Contact forces on a line: energy bounds for AABBC with masses 2 : 1 : 6

Particles on a continuous line, at zero total momentum, have H = Σpᵢ²/2mᵢ − Σgᵢⱼ δ(xᵢ − xⱼ), with ħ = 1, masses m_A = 2, m_B = 1 and m_C = 6, and couplings g_AA = −1, g_AB = 3, g_AC = −1, g_BB = 2 and g_BC = 2. Like particles are bosons. Bound the bottom E of the spectrum of AABBC, and test its stability.

Bounds given as decimals are rounded outwards (lower ones down, upper ones up), and decimal values of ε down. Percentages come from the printed numbers.

Pairs. If the kinetic energy is shared out as Σaᵢⱼpᵢⱼ², with pᵢⱼ conjugate to xᵢ − xⱼ, each attractive pair contributes at least −g²/4a. With μ the reduced mass, the naive a = 1/(8μ) drops the pairs' overall motion, and Hall and Post's a = (mᵢ + mⱼ)/(2μΣm) does not. Their optimized version also mixes spectators' momenta into each pᵢⱼ (particles are numbered alphabetically). Percentages are gaps to the best upper bound, relative to its size.
The attractive pairs AB, BB and BC get a = (3/16, 1/4, 7/48) and E ≥ 4 × (−12) − 4 + 2 × (−48/7) = −460/7 (222%), or a = (3/16, 1/6, 49/144) and E ≥ 4 × (−12) − 6 + 2 × (−144/49) = −2934/49 (194%). With p₁₃ = (p₁ − p₃)/2 − (15/338)p₂ + (17/338)p₄ − (2/169)p₅, p₃₄ = (p₃ − p₄)/2 and p₃₅ = (p₃ − p₅)/2 − (13/304)(p₁ + p₂) − (17/152)p₄, the shares can be a = (0.4210, 0.2904, 0.2665), rounded down, and E ≥ −32.33 (58%).

Orderings. Cut space into the orderings of the particles, and split each contact's g into shares y and y′ for the two orderings that meet there. In one ordering, give the particles numbers u that step up by y from left to right. Completing the squares |∂ᵢΨ + 2mᵢuᵢΨ|², with Σmu shifted to 0, absorbs those shares and leaves the energy ε = −2[Σmu² − (Σmu)²/Σm], so E ≥ min ε. One choice is y = g/2. Another is Barta's, 2mᵢuᵢ = −∂ᵢ ln ψ for ψ = exp(−Σκᵢⱼ|xᵢ − xⱼ|) with κ = μg, and then ε is ψ's local energy. Mirror images are counted together.
Here κ = −1 (AA), 2 (AB), −3/2 (AC), 1 (BB) and 12/7 (BC).
ordering | ε for y = g/2 | 2mu from ψ | its ε
AABBC | −157/3 | −3/2, −7/2, 9/7, 23/7, 3/7 | −9.87
AABCB | −63/2 | −3/2, −7/2, 9/7, −3, 47/7 | −27.75
AACBB | −9 | −3/2, −7/2, −45/7, 33/7, 47/7 | −40.73
ABABC | −213/2 | −3/2, −19/7, 1/2, 23/7, 3/7 | −9.73
ABACB | −82/3 | −3/2, −19/7, 1/2, −3, 47/7 | −27.60
ABBAC | −93/2 | −3/2, −19/7, −5/7, 9/2, 3/7 | −9.58
ABBCA | −239/6 | −3/2, −19/7, −5/7, 24/7, 3/2 | −6.05
ABCAB | −24 | −3/2, −19/7, 0, −5/2, 47/7 | −28.35
ABCBA | −54 | −3/2, −19/7, 0, 19/7, 3/2 | −8.50
ACABB | −21/2 | −3/2, −24/7, −13/2, 33/7, 47/7 | −45.76
ACBAB | −239/6 | −3/2, −24/7, 5/7, −5/2, 47/7 | −25.91
BAABC | −297/8 | −47/7, 5/2, 1/2, 23/7, 3/7 | −29.58
BAACB | −131/24 | −47/7, 5/2, 1/2, −3, 47/7 | −47.46
BABAC | −93/2 | −47/7, 5/2, −5/7, 9/2, 3/7 | −29.44
BACAB | −6 | −47/7, 5/2, 0, −5/2, 47/7 | −48.21
BBAAC | −59/6 | −47/7, −33/7, 13/2, 9/2, 3/7 | −49.30
Halving is limited by ABABC, where u = (0, 3/2, 3, 9/2, 11/2) and E ≥ −2[222 − 45²/12] = −213/2 (422%). Barta's choice is limited by BBAAC, and gives E ≥ −49.30 (142%).

Best shares. Maximizing min ε, with y + y′ ≥ g at each contact, is a convex problem, whose solution is rounded here. The last column compares its multipliers with the orderings' probabilities in the best one-term trial state, each rounded so that they add up to 1.
ordering | y | ε | probability
AABBC | −0.5, 1.81, 1, −0.58 | −22.86 | 0.049 / 0.086
AABCB | −0.5, 1.42, −0.08, 2.58 | −22.85 | 0.070 / 0.054
AACBB | −0.5, 0.1, 2.08, 1 | −22.78 | 0.059 / 0.036
ABABC | 0.3, 1.19, 1.48, −0.7 | −22.74 | 0.056 / 0.105
ABACB | 0.23, 1.58, −0.69, 2.7 | −22.94 | 0.079 / 0.067
ABBAC | 0.66, 1, 1.52, −1.28 | −22.96 | 0.064 / 0.095
ABBCA | 0.54, 1, 0.82, 0.28 | −22.86 | 0.051 / 0.083
ABCAB | 0.14, 1.31, −0.31, 2.71 | −22.77 | 0.071 / 0.068
ABCBA | 0.29, 1.18, 1.18, 0.29 | −22.86 | 0.031 / 0.047
ACABB | −0.2, −1.1, 2.71, 1 | −22.84 | 0.064 / 0.039
ACBAB | 0.13, 0.69, 0.29, 2.46 | −22.87 | 0.062 / 0.060
BAABC | 2.7, −0.5, 1.72, −0.61 | −22.79 | 0.066 / 0.076
BAACB | 2.77, −0.5, −0.34, 2.61 | −22.82 | 0.086 / 0.048
BABAC | 2.34, 0.42, 1.28, −1.13 | −22.77 | 0.078 / 0.068
BACAB | 2.86, −0.66, −0.66, 2.86 | −22.85 | 0.040 / 0.024
BBAAC | 1, 2.58, −0.5, −0.69 | −22.86 | 0.074 / 0.044
So E ≥ −22.96, and with six decimals in y, E ≥ −22.84 (12%, 0.1 s).

Upper bounds. The state exp(−Σ c × gap between neighbours) is continuous if each rate c depends only on the two groups that the gap separates, and an ordering then has weight Π1/c, as does its mirror image.
Barta's ψ has c = 3/2 (A|ABBC), 47/7 (B|AABC), 3/7 (C|AABB), 5 (AA|BBC), 59/14 (AB|ABC), 69/14 (AC|ABB), 80/7 (BB|AAC) and 26/7 (BC|AAB), and the weighted mean of its unrounded ε gives E ≤ −13.85. Rates (4.1, 5.7, 3.6, 7.7, 6.3, 7.1, 9.8, 6.4) give −19.74, and a sum of six such terms gives −20.40 (13 s).

Result. The same method bounds the fragments, whose energies are the break-up thresholds. For the whole cluster, −22.84 ≤ E ≤ −20.40. The thresholds obey E(AABB) ≥ −17.57, E(ABBC) ≥ −14.56, E(ABB) + E(AC) ≥ −9.00 and E(ABC) + E(AB) ≥ −8.14, and the rest are no lower than the last, so AABBC is stable by at least 2.8.